Moment hierarchy for the spin-1/2 Heisenberg model on a bond-depleted face-centred cubic lattice, J = (1, 1)

Spins 1/2 sit on an infinite face-centred cubic lattice with 1/6 of its bonds removed. Its 3D cell has one site (A), and A(1,0,0) is A shifted by (1,0,0) cells. Each cell's five bonds form two symmetry classes:
class 1, J₁ = 1: A–A(1,0,0), A–A(0,1,0), A–A(1,0,1), A–A(0,1,1) (making a connected net)
class 2, J₂ = 1: A–A(0,0,1) (making chains)
H = Σ J Sᵢ·Sⱼ counts each bond once, with ħ = 1. Bound the ground-state energy per site, e.

Bounds and proved ranges are rounded outwards (lower ends down, upper ends up), and a tiny safety margin can shift even round values. Gaps and percentages come from the printed numbers.

Let c₁, c₂ be the means of ⟨S·S⟩ over each class. Then e = 4c₁ + c₂. Squares give a first bound. Their four-spin terms cancel by S×S = iS, and an unbonded pair is given its extreme S·S.
Let S be A's spin, and L₁ the sum over A(1,0,0), A(−1,0,0), A(0,1,0), A(0,−1,0), A(1,0,1), A(−1,0,−1), A(0,1,1), A(0,−1,−1) and L₂ the sum over A(0,0,1), A(0,0,−1). For U = −4.8 S − 0.5 L₁ − 0.4 L₂ + iS×(L₁ + 0.9 L₂) and V = 2.4 + S·(L₁ + 0.9 L₂),
  0 ≤ U†·U + V² = 23.04 + 17.2 S·L₁ + 15.27 S·L₂ + L₁² + 1.75 L₁·L₂ + 0.7675 L₂².
On average S·L₁ = 8c₁, S·L₂ = 2c₂, L₁² ≤ 18 + 8c₂, L₁·L₂ ≤ 2 + 8c₁ and L₂² ≤ 2, so 151.6 c₁ + 38.54 c₂ ≥ −46.075.
Multiplying by 0.02639 gives e ≥ −1.21592 + R, with the remainder R = −0.00073 c₁ − 0.01708 c₂ (rounded away from zero). Since c₁ ≤ 1/4 and c₂ ≤ 1/4, R ≥ −0.00446. So e ≥ −1.2204.

Any state bounds e from above. These repeat a unit along the given cell vectors, perhaps with commuting or disjoint gates on top, so that interval arithmetic can evaluate them on the infinite lattice.
optimized unit | repeated by | e ≤
two unentangled spins | (1,1,1) (1,−1,0) (0,0,1) | −0.75 + 10⁻⁶
two spins with 10 commuting gates exp(−iθSᶻSᶻ), one a bond, in local axes | (1,1,1) (1,−1,0) (0,0,1) | −0.9015
one 4-site cluster | (1,1,1) (1,−1,1) (1,−1,−1) | −0.7954
one 4-site cluster joined by one 4-site gate | (1,1,2) (1,1,0) (1,−1,0) | −0.8476

The matrix ⟨P†Q⟩ over any list of operators is positive semidefinite in every state. A ground state averaged over symmetries keeps its energy, so entries can be equated under translations and 8 point operations, and many vanish or coincide by spin symmetries and time reversal. Optimizing over the remaining entries, or moments, is a semidefinite program, whose dual certificate is verified in interval arithmetic. The list is centred on A, with 1 included, and reach is the sum of an operator's sites' distances from the centre, in bonds. For example, with A, A(1,0,0), A(0,0,1) as sites 0 to 2, the matrix's real part, summed over components, includes
P \ Q | S₀ | S₁ | S₂ | iS₀×S₁ | iS₀×S₂
S₀ | 3/4 | c₁ | c₂ | −c₁ | −c₂
S₁ | c₁ | 3/4 | ⟨S₁·S₂⟩ | c₁ | 0
S₂ | c₂ | ⟨S₁·S₂⟩ | 3/4 | 0 | c₂
iS₀×S₁ | −c₁ | c₁ | 0 | 3/8 − (1/2)c₁ | (1/2)⟨S₁·S₂⟩
iS₀×S₂ | −c₂ | 0 | c₂ | (1/2)⟨S₁·S₂⟩ | 3/8 − (1/2)c₂

rung | operators added (how many) | moments | e ≥ | relative gap to −0.9015 | uncertified c₁, c₂ | seconds
1 | Sᵢ to reach 1 (11) | 10 | −2.2501 | 150% | −0.75, 0.75 | <0.1
2 | Sᵢ to reach 2 (45) | 44 | −2.2501 | 150% | −0.75, 0.75 | <0.1
3 | Sᵢ·Sⱼ on bonds to reach 4 (136) | 328 | −1.3751 | 53% | −0.31, −0.12 | 0.2
4 | Sᵢ×Sⱼ on bonds to reach 2 (22) | 366 | −1.0305 | 14% | −0.27, 0.06 | 0.3
5 | rank-2 SᵢSⱼ on bonds to reach 2 (22) | 366 | −1.0305 | 14% | −0.27, 0.06 | 0.2
6 | products of spins two steps apart to reach 2 (201) | 1258 | −0.9918 | 10% | −0.28, 0.11 | 2
7 | three-spin products to reach 2 (180) | 1258 | −0.9869 | 9.5% | −0.28, 0.12 | 4
8 | Sᵢ to reach 3 (119); Sᵢ·Sⱼ on bonds to reach 5 (314); Sᵢ×Sⱼ on bonds to reach 4 (136); rank-2 SᵢSⱼ on bonds to reach 4 (136) | 4302 | −0.9637 | 6.9% | −0.28, 0.14 | 48
Rank 2 is the symmetric traceless part of the tensor product, and pairs two steps apart get all three products. Three-spin products live on connected triples, as Sᵢ(Sⱼ·Sₖ) and Sᵢ·(Sⱼ×Sₖ). The levels of a bond require −c₂ ≥ −0.25, but rungs 1 and 2 have −0.75 and −0.75. Rung 3 has 0.12.

Starting from rung 7's −0.9869, each group of operators is either dropped or extended by one shell, and the extensions' gains were used to choose rung 8:
operators | e ≥ if dropped | next reach (how many) | moments | e ≥ if extended
Sᵢ | −0.9893 | 3 (119) | 2261 | −0.9710
Sᵢ·Sⱼ on bonds | −0.9907 | 5 (314) | 2317 | −0.9842
Sᵢ×Sⱼ on bonds | −0.9872 | 3 (88) | 1913 | −0.9695
rank-2 SᵢSⱼ on bonds | −0.9869 | 3 (88) | 1913 | −0.9869
products of spins two steps apart | −1.0104 | not run | – | –
three-spin products | −0.9918 | not run | – | –
Dropping products of spins two steps apart costs most, 0.0235 or 28% of that rung's gap. Of the extensions that were run, that of Sᵢ×Sⱼ on bonds gains most, 0.0174 or 20% of that rung's gap. Adding Sᵢ·Sⱼ on bonds gained 0.875 at first, but only 0.0038 of that is lost by dropping them now.

Rung 8 raises the −1.2204 worked out above to −0.9637, with a separate certificate that isn't printed. So −0.9637 ≤ e ≤ −0.9015, which is 0.1515 to 0.2137 below the unentangled state's −0.75. Diagonalizing 16 sites with periods (2,1,1) (2,−2,0) (1,0,3) gives an uncertified −0.7646, which the upper bound rules out for the infinite lattice. Minimizing and maximizing a mean under rung 7 and e ≤ −0.9015 bounds it too.
symmetry-averaged mean | rung 8, uncertified | best trial state | proved range
c₁ | −0.277 | −0.282 | −0.299 to −0.188
c₂ | 0.144 | 0.228 | ≥ −0.146
S·S on A–A(1,−1,0) (2 steps) | 0.224 | not run | ≥ 0.048
S·S on A–A(1,1,1) (2 steps) | 0.224 | not run | ≥ 0.048
S·S on A–A(2,−1,0) (3 steps) | −0.197 | not run | −0.318 to 0.094
S·S on A–A(2,1,1) (3 steps) | −0.197 | not run | −0.318 to 0.094
S·S on A–A(2,−2,0) (4 steps) | 0.220 | not run | not run

At other values of the spin S, rung 7 and a state with commuting gates, its repeating unit and angles chosen afresh for each row, give these bounds, beside the rung's uncertified means, all divided by S²:
S | e/S² ≥ | e/S² ≤ | relative gap | c₁ | c₂ | S·S on A–A(1,−1,0)
1 | −3.4486 | −3.2948 | 4.7% | −1.03 | 0.67 | 0.95
3/2 | −3.2887 | −3.1946 | 2.9% | −1.02 | 0.78 | 0.97
2 | −3.2122 | −3.1451 | 2.1% | −1.01 | 0.84 | 0.97
5/2 | −3.1676 | −3.1157 | 1.7% | −1.01 | 0.88 | 0.98
3 | −3.1385 | −3.0962 | 1.4% | −1.01 | 0.90 | 0.98